An exciton in a dielectric quantum well

Both carriers lie in the midplane of a slab of width L = 0.5, with 4 times its surroundings' permittivity, so v = 1/r + 2Σ 0.6ⁿ/√(r² + 0.25n²) over n ≥ 1. In excitonic units the relative motion in the continuum plane has H = −½∇² + V, with V = −v. Enclose E, the second level with angular momentum m = 1.

Bounds are rounded outwards (lower ones down, upper ones up), and coefficients so as to lower each tangent and raise the parabola. Gaps and percentages come from the printed numbers.

On radial functions, with measure r dr, H = −½(d²/dr² + (1/r)d/dr) + 0.5/r² + V. Near 0, v ≈ 1/r + 3.665, and far out v ≈ 4/r − 3.75/r³. Since V ≥ −4/r, the Coulomb level with one node, n = 5/2, gives E ≥ −4²/(2·2.5²) = −32/25. V is convex in 1/r, so it lies above its tangent at r = 2.1, −0.255 − 3.039/r. Hence E ≥ −0.255 − 3.039²/(2·2.5²) ≥ −0.994. V is concave in r², so it lies below the parabola −1.26 + 0.01991r² that touches at r = 4.5. Its frequency is ω = √0.03982, so E ≤ −1.26 + 4ω ≤ −0.461.

Some values, each from the unrounded v:
r | r·v | V | tangent | parabola
0.1 | 1.36 | −13.6 | −30.6 | −1.26
0.3 | 1.99 | −6.62 | −10.4 | −1.26
0.8 | 2.87 | −3.58 | −4.05 | −1.25
2 | 3.55 | −1.77 | −1.77 | −1.18
3 | 3.74 | −1.25 | −1.27 | −1.08
5 | 3.88 | −0.776 | −0.863 | −0.762
8 | 3.95 | −0.493 | −0.635 | 0.0142
20 | 3.99 | −0.200 | −0.407 | 6.70

Temple's E ≥ ⟨H⟩ − variance/(ρ − ⟨H⟩) needs a floor ρ under all but two levels of m = 1. The tangent at r = 3.5, with n = 7/2, gives −0.091 − 3.473²/(2·3.5²) ≥ −0.584. That is used as ρ.

Lehmann's and Ritz's bounds from r (1 + (α − 2/3)r)exp(−αr), with a geometric sequence of α chosen afresh in each row. The moments (uncertified) are Ritz's, and the variance is that of the mixture with the highest Temple bound. Gaps are relative to the binding at the best upper bound.
functions | first α | ratio | ⟨r⟩ | ⟨v⟩ | variance | lower | upper | gap/binding | seconds, given the α
2 | 1.2 | 1.2 | 3.39 | 1.39 | 5.6e-4 | −0.8396 | −0.8373 | 0.0027 | 0.04
3 | 1.2 | 1.3 | 3.29 | 1.44 | 1.8e-4 | −0.83875 | −0.83804 | 8.5e-4 | 0.02
4 | 1 | 1.3 | 3.30 | 1.44 | 1.5e-4 | −0.83850 | −0.83795 | 6.6e-4 | 0.02
6 | 0.9 | 1.3 | 3.29 | 1.44 | 1.1e-5 | −0.838095 | −0.838055 | 4.8e-5 | 0.03
9 | 1 | 1.2 | 3.29 | 1.44 | 4.4e-8 | −0.83805693 | −0.83805675 | 2.1e-7 | 0.05

So −0.83805693 ≤ E ≤ −0.83805675. Half of the variance comes from r < 0.90 with two functions, and from r < 0.18 with 9. Relative to the binding energy, the earlier lower bounds fall short of the best upper one by 53% (Coulomb) and 19% (tangent).

Some low levels:
m, level | tangent | parabola | lower | upper
0, 1 | −5.42 | −2.946 | −4.99865 | −4.99864
1, 1 | −1.936 | −1.356 | −1.77298 | −1.77297
0, 2 | −1.936 | −0.75 | −1.49484 | −1.49482
2, 1 | −0.994 | −0.75 | −0.94759 | −0.94758
1, 2 | −0.994 | −0.461 | −0.83806 | −0.83805
0, 3 | −0.994 | −0.306 | −0.73774 | −0.73772
So 2p lies at least 0.278 below 2s, with which 1/r makes it degenerate. The first two s levels' upper bounds give binding energies in the ratio 3.3, against 9 for 1/r.